Particular solutions in a notched hexagon

The vertices are A(0, 0), B(6, 0), C(7, 1), D(5, 5), E(5, 2) and F(4, 6), anticlockwise. Enclose the lowest eigenvalues of the continuum −∇² with hard walls.

Bounds are rounded outwards (lower ones down, upper ones up), and the relative error ε is rounded up.

In polar coordinates about a corner, with θ = 0 on the next side and continuous across the polygon, write [ν] = J_ν(1.15r) sin νθ. If ν is a multiple of 180°/angle, this vanishes on both adjacent sides. The sum u of the terms below solves −∇²u = 1.15²u exactly, and is fitted to be small on the walls. Every fit starts from an accurate finite-element estimate of the level.

corner | angle | terms | r, θ at (3.5, 1.5) | value there
A | 56.31° | 0.2[3.197] | 3.808, 23.2° | 0.082
B | 135° | −0.62[4/3] − 0.38[8/3] + 0.6[4] | 2.915, 104.0° | 0.109
C | 108.43° | 0.6[1.660] + 0.43[3.320] | 3.536, 55.3° | 0.127
D | 26.57° | −1.56[6.776] | 3.808, −23.2° | 0.020
E | 345.96° | 0.78[0.520] + 0.69[1.041] + 0.54[1.561] + 0.11[2.081] − 0.2[2.601] − 1.07[3.122] − 0.16[3.642] + 1.98[4.162] | 1.581, 94.4° | 0.990
F | 47.73° | −0.83[3.772] | 4.528, 27.3° | −0.327

side | u at its midpoint, corner by corner | proved bound on its size along the side
AB | −0.182 + 0.144 + 0.122 − 0.074 = 0.010 | 0.031
BC | −0.011 − 0.129 + 0.134 + 0.053 = 0.047 | 0.049
CD | −0.050 − 0.311 + 0.109 + 0.272 = 0.020 | 0.031
DE | −0.0205 − 0.2362 + 0.1712 + 0.0729 = −0.0126 | 0.019
EF | −0.013 − 0.110 + 0.143 = 0.020 | 0.022
FA | 0.306 − 0.133 + 0.014 − 0.153 = 0.034 | 0.040

On the disc of radius 1.5 about (3.5, 1.5), the angular mean of u is 1.001 J₀(1.15r), whose square integrates to 1.001²π×1.5²(J₀² + J₁²), with J₀ = 0.384 and J₁ = 0.579 at the rim. So ‖u‖ ≥ 1.84. Then ε = (wall maximum)√area/‖u‖ ≤ 0.049√21.5/1.84 ≤ 0.13, and Moler–Payne puts a level between 1.15²/(1 ± ε), in [1.17, 1.53]. It is λ₁, since finite elements prove λ₂ ≥ 2.65. Longer sums, with the wavenumber refitted, give:

terms | relative error ε | lower | upper | time
24 | 0.016 | 1.325 | 1.369 | 0.5 s
32 | 0.0044 | 1.341 | 1.354 | 0.7 s
40 | 0.0011 | 1.3457 | 1.3487 | 1.0 s
48 | 0.00021 | 1.34692 | 1.34750 | 1.1 s

With one corner left out and all 40 terms placed at the others, ε is useless without E (ν = 0.520), 0.0092 without B (ν = 4/3), 0.0026 without C (ν = 1.660), 0.00033 without D (ν = 6.776), 0.00031 without A (ν = 3.197) and 0.00031 without F (ν = 3.772).

Higher levels are enclosed in the same way, and numbered by finite-element bounds on their neighbours.

level | the one before ≤ | the next ≥ | ε, 48 terms | enclosure
2 | 1.35 | 2.99 | 0.00070 | 2.7241 to 2.7280
3 | 2.73 | 4.06 | 0.00013 | 3.02605 to 3.02684
4 | 3.03 | 5.06 | 0.00066 | 4.1383 to 4.1439